The zero-point energy of springs on an infinite chain of period three

Each site has a position x and a momentum p = −i∂/∂x. H is the sum of h over all shifts of the site numbers by multiples of 3. Enclose the ground-state energy per cell, e₀, for
  (a) 2h = p₁² + p₂² + p₃² + 2x₁² + 3x₂² + 3x₃² + 3(x₁ − x₂)² + 4(x₂ − x₃)² + 4(x₃ − x₄)²
  (b) 2h = p₁² + p₂² + p₃² + x₁² + 4x₂² + 4x₃² + 3(x₁ − x₂)² + 4(x₂ − x₃)² + 4(x₃ − x₄)²
  (c) 2h = p₁² + p₂² + p₃² + 3x₁² + x₂² + x₃² + (x₁ − x₂)² + (x₂ − x₃)² + 2(x₃ − x₄)²

Bounds are rounded outwards (lower ones down, upper ones up), and the rounded matrix W has its diagonal lowered where the proof needs it. Percentages come from the rounded numbers as printed.

(a) The potential is xᵀKx/2, with K = {K₁₁ = 9, K₁₂ = −3, K₂₂ = 10, K₂₃ = −4, K₃₃ = 11, K₃₄ = −4}, symmetric and periodic, with traces taken per cell. Dropping the springs gives e₀ ≥ √2/2 + √3 ≥ 2.4391, and a product of Gaussians gives e₀ ≤ ½Σ√Kᵢᵢ = 3/2 + √10/2 + √11/2 ≤ 4.7395. The exact answer is ½ tr √K, so let W be a rounded, symmetric √K. With A = ∇ + Wx and R = K − W², 2H = A†·A + ΣWᵢᵢ + xᵀRx. If R is diagonally dominant then R ⪰ 0, and ½ tr W is a lower bound. The energy of the state exp(−xᵀWx/2) exceeds that by ¼ tr(RW⁻¹), which is at most (tr R)/(4w) if W ⪰ w > 0.

Keeping only the diagonal and the bonds, take W = {W₁₁ = 2.6, W₁₂ = −0.5, W₂₂ = 2.8, W₂₃ = −0.7, W₃₃ = 3, W₃₄ = −0.7}.
Then R = {R₁₁ = 1.5, R₁₂ = −0.3, R₁₃ = −0.35, R₂₂ = 1.42, R₂₃ = 0.06, R₂₄ = −0.49, R₃₃ = 1.02, R₃₄ = −0.08, R₃₅ = −0.35}, whose diagonal dominates by 0.28, 0.22, 0.18. So e₀ ≥ 4.2. Gershgorin's discs give w = 1.4, and e₀ ≤ 4.2 + 3.94/(4·1.4) = 1373/280 ≤ 4.9036, which does not improve on the earlier upper bound.

Take W = {W₁₁ = 2.82, W₁₂ = −0.52, W₁₃ = −0.06, W₁₄ = −0.02, W₂₂ = 3, W₂₃ = −0.66, W₂₄ = −0.08, W₂₅ = −0.02, W₃₃ = 3.12, W₃₄ = −0.68, W₃₅ = −0.06, W₃₆ = −0.02}.
Then R = {R₁₁ = 0.304, R₁₂ = −0.0572, R₁₃ = −0.014, R₁₄ = 0.0304, R₁₅ = −0.0244, R₁₆ = −0.0024, R₁₇ = −0.0004, R₂₂ = 0.2832, R₂₃ = −0.0488, R₂₄ = −0.004, R₂₅ = 0.0388, R₂₆ = −0.0312, R₂₇ = −0.0032, R₂₈ = −0.0004, R₃₃ = 0.3596, R₃₄ = −0.0472, R₃₅ = −0.0128, R₃₆ = 0.0444, R₃₇ = −0.032, R₃₈ = −0.0024, R₃₉ = −0.0004}, whose diagonal dominates by 0.058, 0.0208, 0.0792. So e₀ ≥ 4.47. Gershgorin's discs give w = 1.44, and e₀ ≤ 4.47 + 0.9468/(4·1.44) = 1483/320 ≤ 4.6344.

Hence 4.47 ≤ e₀ ≤ 4.6344, a gap of 7.5% of the upper bound on what the springs add (4.6344 − 2.4391 = 2.1953). Numerically (uncertified) e₀ ≈ 4.5509, so the upper bound has 51% of the slack.

(b) Now K = {K₁₁ = 8, K₁₂ = −3, K₂₂ = 11, K₂₃ = −4, K₃₃ = 12, K₃₄ = −4}. Without springs, e₀ ≥ 5/2 = 2.5, and a product of Gaussians gives e₀ ≤ ½Σ√Kᵢᵢ = √2 + √3 + √11/2 ≤ 4.8046.

Keeping only the diagonal and the bonds, take W = {W₁₁ = 2.4, W₁₂ = −0.5, W₂₂ = 2.9, W₂₃ = −0.6, W₃₃ = 3.1, W₃₄ = −0.7}.
Then R = {R₁₁ = 1.5, R₁₂ = −0.35, R₁₃ = −0.3, R₂₂ = 1.98, R₂₃ = −0.4, R₂₄ = −0.42, R₃₃ = 1.54, R₃₄ = −0.15, R₃₅ = −0.35}, whose diagonal dominates by 0.28, 0.46, 0.34. So e₀ ≥ 4.2. Gershgorin's discs give w = 1.2, and e₀ ≤ 4.2 + 5.02/(4·1.2) = 1259/240 ≤ 5.2459, which does not improve on the earlier upper bound.

Take W = {W₁₁ = 2.64, W₁₂ = −0.52, W₁₃ = −0.06, W₁₄ = −0.02, W₂₂ = 3.16, W₂₃ = −0.62, W₂₄ = −0.08, W₂₅ = −0.02, W₃₃ = 3.28, W₃₄ = −0.68, W₃₅ = −0.06, W₃₆ = −0.02}.
Then R = {R₁₁ = 0.2868, R₁₂ = −0.0652, R₁₃ = 0.0056, R₁₄ = 0.0232, R₁₅ = −0.0244, R₁₆ = −0.0024, R₁₇ = −0.0004, R₂₂ = 0.3488, R₂₃ = −0.0952, R₂₄ = 0.0216, R₂₅ = 0.0476, R₂₆ = −0.0296, R₂₇ = −0.0032, R₂₈ = −0.0004, R₃₃ = 0.3868, R₃₄ = −0.0576, R₃₅ = 0.008, R₃₆ = 0.0532, R₃₇ = −0.032, R₃₈ = −0.0024, R₃₉ = −0.0004}, whose diagonal dominates by 0.0276, 0.0032, 0.0468. So e₀ ≥ 4.54. Gershgorin's discs give w = 1.26, and e₀ ≤ 4.54 + 1.0224/(4·1.26) = 166/35 ≤ 4.7429.

Hence 4.54 ≤ e₀ ≤ 4.7429, a gap of 9.0% of the upper bound on what the springs add (4.7429 − 2.5 = 2.2429). Numerically e₀ ≈ 4.6243, so the upper bound has 58% of the slack.

(c) Now K = {K₁₁ = 6, K₁₂ = −1, K₂₂ = 3, K₂₃ = −1, K₃₃ = 4, K₃₄ = −2}. Without springs, e₀ ≥ 1 + √3/2 ≥ 1.8660, and a product of Gaussians gives e₀ ≤ ½Σ√Kᵢᵢ = 1 + √3/2 + √6/2 ≤ 3.0908.

Take W = {W₁₁ = 2.2, W₁₂ = −0.3, W₂₂ = 1.5, W₂₃ = −0.3, W₃₃ = 1.8, W₃₄ = −0.5}.
Then R = {R₁₁ = 0.82, R₁₂ = 0.11, R₁₃ = −0.09, R₂₂ = 0.57, R₂₃ = −0.01, R₂₄ = −0.15, R₃₃ = 0.42, R₃₅ = −0.15}, whose diagonal dominates by 0.47, 0.15, 0.17. So e₀ ≥ 2.75. Gershgorin's discs give w = 0.9, and e₀ ≤ 2.75 + 1.81/(4·0.9) = 1171/360 ≤ 3.2528, which does not improve on the earlier upper bound.

Take W = {W₁₁ = 2.3, W₁₂ = −0.25, W₂₂ = 1.6, W₂₃ = −0.3, W₂₄ = −0.05, W₃₃ = 1.8, W₃₄ = −0.45, W₃₅ = −0.05}.
Then R = {R₁₁ = 0.4425, R₁₂ = −0.0475, R₁₃ = −0.075, R₁₄ = −0.0125, R₂₂ = 0.2825, R₂₃ = −0.0025, R₂₄ = 0.06, R₂₅ = −0.0275, R₃₃ = 0.465, R₃₄ = −0.1825, R₃₅ = 0.0575, R₃₆ = −0.015, R₃₇ = −0.0025}, whose diagonal dominates by 0.05, 0.06, 0.115. So e₀ ≥ 2.85. Gershgorin's discs give w = 0.95, and e₀ ≤ 2.85 + 1.19/(4·0.95) = 601/190 ≤ 3.1632, which does not improve on the earlier upper bound.

Hence 2.85 ≤ e₀ ≤ 3.0908, a gap of 20% of the upper bound on what the springs add (3.0908 − 1.866 = 1.2248). Numerically e₀ ≈ 3.0023, so the lower bound has 63% of the slack.